A characteristic polynomial for Rydberg atoms with blockade on a trigonal bipyramid

The bonds ⟨ij⟩ are 1–2, 1–3, 1–4, 1–5, 2–3, 2–4, 2–5, 3–4, 3–5. Each atom is 0 or 1 (excited, at energy δ), and bonded atoms are never both excited. Each allowed flip has amplitude −g. Enclose the lowest eigenvalue E₀ for
  (a) g = 3; δ = 2
  (b) g = 1; δ = 2
  (c) g = 1; δ = −6 on sites 4, 5 and 4 elsewhere
  (d) g = 1; δ = −2

Bounds are rounded outwards (lower ones down, upper ones up). Percentages come from the rounded numbers as printed.

(a) No off-diagonal element is positive, so by Perron–Frobenius some ground state is nonnegative and has every symmetry. Up to the site permutations (1 2 3), (1 2) and (4 5), the amplitudes (with their weights) are ψ₁ on 00000 (1), ψ₂ on 10000 (3), ψ₃ on 00010 (2), ψ₄ on 00011 (1). The weight w counts the configurations that share an amplitude. H is symmetric for the squared norm Σ wψ², and ⟨H⟩ = Σ wψ(Hψ)/Σ wψ². On the amplitudes, H acts as
  (Hψ)₁ = −9ψ₂ − 6ψ₃
  (Hψ)₂ = −3ψ₁ + 2ψ₂
  (Hψ)₃ = −3ψ₁ + 2ψ₃ − 3ψ₄
  (Hψ)₄ = −6ψ₃ + 4ψ₄
The sums of the principal minors, size by size, are 2 + 2 + 4 = 8; −27 − 18 + 4 + 8 − 10 = −43; −90 − 108 − 72 − 20 = −290; 126. So q(x) = det(x − H) = x⁴ − 8x³ − 43x² + 290x + 126.

Expand about a whole number just below the spectrum: q(−7 + u) = u⁴ − 36u³ + 419u² − 1656u + 1134. The roots u are real because H is Hermitian, and positive because the signs alternate. With cₖ the coefficient of uᵏ, Σ 1/u = −c₁/c₀ and Σ 1/u² = (c₁² − 2c₀c₂)/c₀², and each sum exceeds the term of the lowest root. Σ 1/u = 92/63 gives E₀ ≥ −6.3153 (Newton's step), and Σ 1/u² = (1656² − 2·1134·419)/1134² gives E₀ ≥ −7 + 1134/√1792044 ≥ −6.1529. The quotient of the sums is a weighted mean of the roots, so E₀ ≤ −7 + 1656·1134/1792044 ≤ −5.9520. The trial state ψ = (11, 4, 5, 3) has Hψ = (−66, −25, −32, −18) and ⟨H⟩ = (−726 − 300 − 320 − 54)/(121 + 48 + 50 + 9) = −350/57 ≤ −6.1403.

Hence −6.1529 ≤ E₀ ≤ −6.1403, a gap of 0.21% of the trial energy's depth below the best unsymmetrized configuration (at 0). Numerically (uncertified) E₀ ≈ −6.1426, so the lower bound has 82% of the slack.

(b) Now
  (Hψ)₁ = −3ψ₂ − 2ψ₃
  (Hψ)₂ = −ψ₁ + 2ψ₂
  (Hψ)₃ = −ψ₁ + 2ψ₃ − ψ₄
  (Hψ)₄ = −2ψ₃ + 4ψ₄
The minors add to 2 + 2 + 4 = 8; −3 − 2 + 4 + 8 + 6 = 13; −10 − 12 − 8 + 12 = −18; −34. So q(x) = x⁴ − 8x³ + 13x² + 18x − 34.

Now q(−2 + u) = u⁴ − 16u³ + 85u² − 162u + 62. Σ 1/u = 81/31 gives E₀ ≥ −1.6173, and Σ 1/u² = (162² − 2·62·85)/62² gives E₀ ≥ −2 + 62/√15704 ≥ −1.5053. Their quotient gives E₀ ≤ −2 + 162·62/15704 ≤ −1.3604. The trial state ψ = (10, 3, 3, 1) has Hψ = (−15, −4, −5, −2) and ⟨H⟩ = (−150 − 36 − 30 − 2)/(100 + 27 + 18 + 1) = −109/73 ≤ −1.4931.

Hence −1.5053 ≤ E₀ ≤ −1.4931, a gap of 0.82% of the trial energy's depth below the best unsymmetrized configuration (at 0). Numerically E₀ ≈ −1.4965, so the lower bound has 72% of the slack.

(c) Now
  (Hψ)₁ = −3ψ₂ − 2ψ₃
  (Hψ)₂ = −ψ₁ + 4ψ₂
  (Hψ)₃ = −ψ₁ − 6ψ₃ − ψ₄
  (Hψ)₄ = −2ψ₃ − 12ψ₄
The minors add to 4 − 6 − 12 = −14; −3 − 2 − 24 − 48 + 70 = −7; 10 + 36 + 24 + 280 = 350; −114. So q(x) = x⁴ + 14x³ − 7x² − 350x − 114.

Now q(−13 + u) = u⁴ − 38u³ + 461u² − 1858u + 1056. Σ 1/u = 929/528 gives E₀ ≥ −12.4317, and Σ 1/u² = (1858² − 2·1056·461)/1056² gives E₀ ≥ −13 + 1056/√2478532 ≥ −12.3293. Their quotient gives E₀ ≤ −13 + 1858·1056/2478532 ≤ −12.2083. The trial state ψ = (0, 0, 1, 6) has Hψ = (−2, 0, −12, −74) and ⟨H⟩ = (−24 − 444)/(2 + 36) = −234/19 ≤ −12.3157.

Hence −12.3293 ≤ E₀ ≤ −12.3157, a gap of 4.3% of the trial energy's depth below the best unsymmetrized configuration (at −12). Numerically E₀ ≈ −12.3247, so the upper bound has 66% of the slack.

(d) Now
  (Hψ)₁ = −3ψ₂ − 2ψ₃
  (Hψ)₂ = −ψ₁ − 2ψ₂
  (Hψ)₃ = −ψ₁ − 2ψ₃ − ψ₄
  (Hψ)₄ = −2ψ₃ − 4ψ₄
The minors add to −2 − 2 − 4 = −8; −3 − 2 + 4 + 8 + 6 = 13; 10 + 12 + 8 − 12 = 18; −34. So q(x) = x⁴ + 8x³ + 13x² − 18x − 34.

Now q(−5 + u) = u⁴ − 12u³ + 43u² − 48u + 6. Σ 1/u = 8 gives E₀ ≥ −4.8750, and Σ 1/u² = (48² − 2·6·43)/6² gives E₀ ≥ −5 + 6/√1788 ≥ −4.8582. Their quotient gives E₀ ≤ −5 + 48·6/1788 ≤ −4.8389. The trial state ψ = (3, 1, 5, 12) has Hψ = (−13, −5, −25, −58) and ⟨H⟩ = (−39 − 15 − 250 − 696)/(9 + 3 + 50 + 144) = −500/103 ≤ −4.8543.

Hence −4.8582 ≤ E₀ ≤ −4.8543, a gap of 0.46% of the trial energy's depth below the best unsymmetrized configuration (at −4). Numerically E₀ ≈ −4.85753, so the upper bound has 83% of the slack.